Certified bond orders and charges of a C₁₂H₁₂ dication with one hexagon in the Pariser–Parr–Pople model

The neutral parent is C₁₂H₁₂, with the SMILES C=CC=C1C=CC(=CC=C)C=C1. Its 12 carbons, numbered in that order, have one π orbital each, and the 12 bonds are 1–2–…–10, 11–12, 4–12 and 7–11. The Hamiltonian is H = −Σ tᵢⱼhᵢⱼ + U Σ nᵢ↑nᵢ↓ + Σ Vᵢⱼ(nᵢ − 1)(nⱼ − 1), where hᵢⱼ = Σσ (c†ᵢσ cⱼσ + h.c.) hops along a bond. The hopping tᵢⱼ is 2.2 eV on 2–3, 4–5, 4–12, 6–7, 7–11 and 8–9, and 2.6 eV on the other bonds, with U = 11.26 eV. The geometry is idealized as flat, with bonds of 1.4 Å, regular rings, radial bonds from the rings and 120° angles in the chains; 1–2–3–4, 2–3–4–5, 11–7–8–9 and 7–8–9–10 are trans. The last sum has each pair of atoms once. At r Å apart, Vᵢⱼ is Ohno's form U/√(1 + (Ur/14.4)²) rounded to 0.01 eV, which at the shortest distances gives 7.59 eV at 1.40 Å, 5.25 eV at 2.425 Å and 4.68 eV at 2.80 Å.

Consider the lowest state of this finite lattice model with 10 π electrons and total spin S = Sᶻ = 0, or the equal mixture if there are several. We bound its expectation values of 12 local operators X, such as h₁₂, n₂, n₁↑n₁↓ and S₁·S₂. A bond's order is ⟨hᵢⱼ⟩/2.

Bounds are rounded outwards (lower ones down, upper ones up, after a tiny safety margin that can shift even round values). Ratios and percentages come from the printed numbers.

The Hückel levels are ±5.278, ±4.234, ±3.290, ±2.600, ±2.405 and ±0.672 eV, so 10 free electrons close a shell below a gap of 1.733 eV. Atom by atom, the frontier orbitals are (0.40, 0.37, −0.07, −0.38, −0.17, 0.17, 0.38, 0.07, −0.37, −0.40, 0.17, −0.17) at −2.405 eV and (0.40, 0.10, −0.44, −0.20, 0.23, 0.23, −0.20, −0.44, 0.10, 0.40, 0.23, 0.23) at −0.672 eV. A Lanczos vector of spin 0 over 627,264 determinants shows that the lowest singlet has ⟨H⟩ ≤ −26.8719 eV, against −25.4568 eV for the best determinant found, a correlation energy of 1.4151 eV. So that singlet's ⟨X⟩ lies between the least and greatest values over all moments that obey its ceiling on ⟨H⟩, make ⟨A†B⟩ a positive semidefinite matrix, and have ⟨A†Z⟩ = 0 for Z = Σnᵢ − 10 and the total Sᶻ and S⁺. They are also invariant under spin rotations and the symmetry (1↔10, 2↔9, 3↔8, 4↔7, 5↔11, 6↔12). A and B run over 1, cᵢσ, nᵢ, nᵢ↑nᵢ↓, cᵢ↑cᵢ↓ and the spins Sᵢ and the families below, together with adjoints, spin-rotated images and i ↔ j.

level | added | moments | ⟨H⟩ ≥ | room under the ceiling | room/correlation energy | seconds for all X
1 | nᵢ↓cᵢ↑ on the 12 atoms | 360 | −31.9089 | 5.0370 | 356% | 4.9
2 | c†ᵢσ cⱼσ′ and cᵢσ cⱼσ′ on the 12 bonds | 795 | −28.6141 | 1.7422 | 123% | 30
3 | Sᶻᵢcⱼ↑ + S⁻ᵢcⱼ↓ on the 12 bonds; nᵢcⱼ↑ on the 12 bonds | 1710 | −27.7663 | 0.8944 | 63% | 180
4 | stationarity conditions, ⟨[H, A†B]⟩ = 0, true of any eigenstate, for A and B of the form cᵢ↑ or nᵢ↓cᵢ↑ | 1830 | −27.7650 | 0.8931 | 63% | 200

Each end of each interval on ⟨X⟩ has its own verified certificate.

X | free electrons | level 1 | level 2 | level 3 | level 4 | symmetry-averaged trial state
h₁₂ | 1.600 | [0.19, 2.00] | [0.84, 1.86] | [1.010, 1.762] | [1.044, 1.635] | 1.462
h₂₃ | 1.093 | [−0.42, 1.92] | [0.50, 1.65] | [0.719, 1.542] | [0.781, 1.498] | 1.167
h₃₄ | 1.095 | [−0.25, 1.94] | [0.40, 1.66] | [0.550, 1.470] | [0.579, 1.456] | 1.012
h₄₅ | 1.048 | [−0.47, 1.83] | [0.32, 1.57] | [0.530, 1.428] | [0.537, 1.421] | 1.046
h₄,₁₂ | 1.048 | [−0.46, 1.85] | [0.33, 1.57] | [0.536, 1.431] | [0.543, 1.424] | 1.049
h₁₂ − h₃₄ | 0.505 | [−1.13, 1.78] | [−0.51, 1.11] | [−0.239, 0.948] | [−0.213, 0.874] | 0.450
n₁ | 0.687 | [0.02, 1.28] | [0.20, 1.02] | [0.293, 0.895] | [0.468, 0.729] | 0.571
n₂ | 0.979 | [0.22, 1.70] | [0.49, 1.45] | [0.641, 1.333] | [0.767, 1.154] | 1.028
n₁↑n₁↓ | 0.118 | [−0.01, 0.40] | [−0.01, 0.21] | [−0.001, 0.147] | [0.001, 0.102] | 0.036
n₂↑n₂↓ | 0.240 | [−0.01, 0.74] | [0.00, 0.52] | [0.057, 0.436] | [0.091, 0.346] | 0.235
S₁·S₂ | −0.240 | [−0.68, 0.68] | [−0.51, 0.01] | [−0.432, −0.059] | [−0.397, −0.072] | −0.249
S₃·S₄ | −0.112 | [−0.68, 0.68] | [−0.46, 0.11] | [−0.342, 0.024] | [−0.338, 0.023] | −0.116

Level 3 proves that atom 1 has a positive π charge. Level 4 proves that the interaction lowers ⟨n₁↑n₁↓⟩. No level proves that bond 1–2 has a higher order than 3–4 or that atom 2 has a negative π charge, as in the trial state. Subtracting level 4's intervals of h₁₂ and h₃₄ would give [−0.412, 1.056], 1.35 times as wide as bounding the difference itself. Stationarity narrows the intervals by 1% for S₃·S₄ up to 57% for n₁.

A worse trial state raises the ceiling. At level 3 the interval for h₃₄ then grows like this:

ceiling raised by | room | interval | width/√room
0 | 0.8944 | [0.550, 1.470] | 0.97
0.9 | 1.7944 | [0.319, 1.620] | 0.97
3 | 3.8944 | [−0.106, 1.821] | 0.98
10 | 10.8944 | [−1.048, 2.001] | 0.92

From the first row to the third, the width goes as the room to the power 0.50, near the ½ expected if the least energy at fixed ⟨X⟩ is quadratic in ⟨X⟩.